The Neumann gap of a dodecomino

· A · · ·
· B C · ·
· D E F G
H I J K ·
L · · · ·

With ∂ψ/∂n = 0 on the boundary of these 12 unit squares, the continuum −∇² has λ₁ = 0. Bound λ₂. Refine the bounds with high-order elements.

Bounds are rounded outwards (lower ones down, upper ones up). Widths come from the printed bounds.

Let m be the mean of ψ on a square. Over adjacent pairs, Σ(m − m′)² ≤ ∫|∇ψ|², and the variance within the squares is at most ∫|∇ψ|²/π². Adding the variances between and within them gives 1/λ₂ ≤ 1/a + 1/π², where a is the gap of the squares' graph Laplacian.

Dropping BD, IJ and JK leaves a tree. Join every pair of squares by its path. By Cauchy–Schwarz, 12/a is at most the largest total length of the paths through one link.

link | smaller side | sizes | each side's summed distances to it | total length
DE | DHIL | 4, 8 | 6, 12 | 4×8 + 8×6 + 4×12 = 128
DI | HIL | 3, 9 | 3, 20 | 3×9 + 9×3 + 3×20 = 114
CE | ABC | 3, 9 | 3, 16 | 3×9 + 9×3 + 3×16 = 102
EF | FGK | 3, 9 | 2, 17 | 3×9 + 9×2 + 3×17 = 96
HI | HL | 2, 10 | 1, 29 | 2×10 + 10×1 + 2×29 = 88
BC | AB | 2, 10 | 1, 25 | 2×10 + 10×1 + 2×25 = 80
HL | L | 1, 11 | 0, 39 | 11 + 39 = 50
AB | A | 1, 11 | 0, 35 | 11 + 35 = 46
FG | G | 1, 11 | 0, 27 | 11 + 27 = 38
FK | K | 1, 11 | 0, 27 | 11 + 27 = 38
EJ | J | 1, 11 | 0, 21 | 11 + 21 = 32

So a ≥ 3/32 and λ₂ ≥ 0.0928. The full Laplacian has the diagonal (1, 3, 2, 3, 4, 3, 1, 2, 3, 3, 2, 1). With 0.288 taken off it, the pivots are 0.712, 1.31, 0.947, 1.33, 0.199, −2.31, 1.15, 1.71, 4.64, 4.06, 1.24, 0.00035. Only F's is negative, so a > 0.288 and λ₂ ≥ 0.279. From above, try a bilinear ψ with these corner values:

  ·  −7  −7   ·   ·   ·
  ·  −6  −6  −5   ·   ·
  ·  −2  −3  −6 −11 −12
 18   9   1  −5  −9 −13
 20  16   3  −4  −7   ·
 22  23   ·   ·   ·   ·

Summed from A to L, ∫|∇ψ|² = (6 + 76 + 28 + 508 + 168 + 136 + 48 + 400 + 808 + 268 + 88 + 160)/6 = 449, ∫ψ² = (1524 + 688 + 910 + 298 + 462 + 2230 + 4578 + 9124 + 2290 + 190 + 1450 + 14836)/36 = 3215/3 and ∫ψ = −1. Without its mean, ψ gives λ₂ ≤ 0.420. On triangles of diameter h, Crouzeix–Raviart elements with Liu's correction, and conforming linear ones, give these lower and upper bounds:

h | edges | lower | upper | width/upper | time
1 | 82 | 0.326 | 0.423 | 23% | 10 ms
1/2 | 308 | 0.352 | 0.390 | 9.7% | 20 ms
1/4 | 1192 | 0.362 | 0.378 | 4.2% | 40 ms
1/8 | 4688 | 0.3671 | 0.3728 | 1.5% | 0.2 s (also bounding λ₃ to λ₆)

The finest mesh also proves λ₃ ≥ ρ = 0.48. For a normalized trial state u of energy Λ < ρ and a field σ with div σ = −Λu and σ·n = 0 on the walls, let η² = ∫|σ − ∇u|². Lehmann–Goerisch gives 1/λ₂ ≤ 1/Λ + ρη²/(Λ²(ρ − Λ)).

degree | triangles | η² | lower | upper Λ | width/upper | time
2 | 48 | 0.0104 | 0.334 | 0.378 | 12% | 20 ms
3 | 168, graded | 0.00014 | 0.36937 | 0.36998 | 0.16% | 40 ms
4 | 288, graded | 3.8×10⁻⁶ | 0.369863 | 0.3698801 | 0.0046% | 80 ms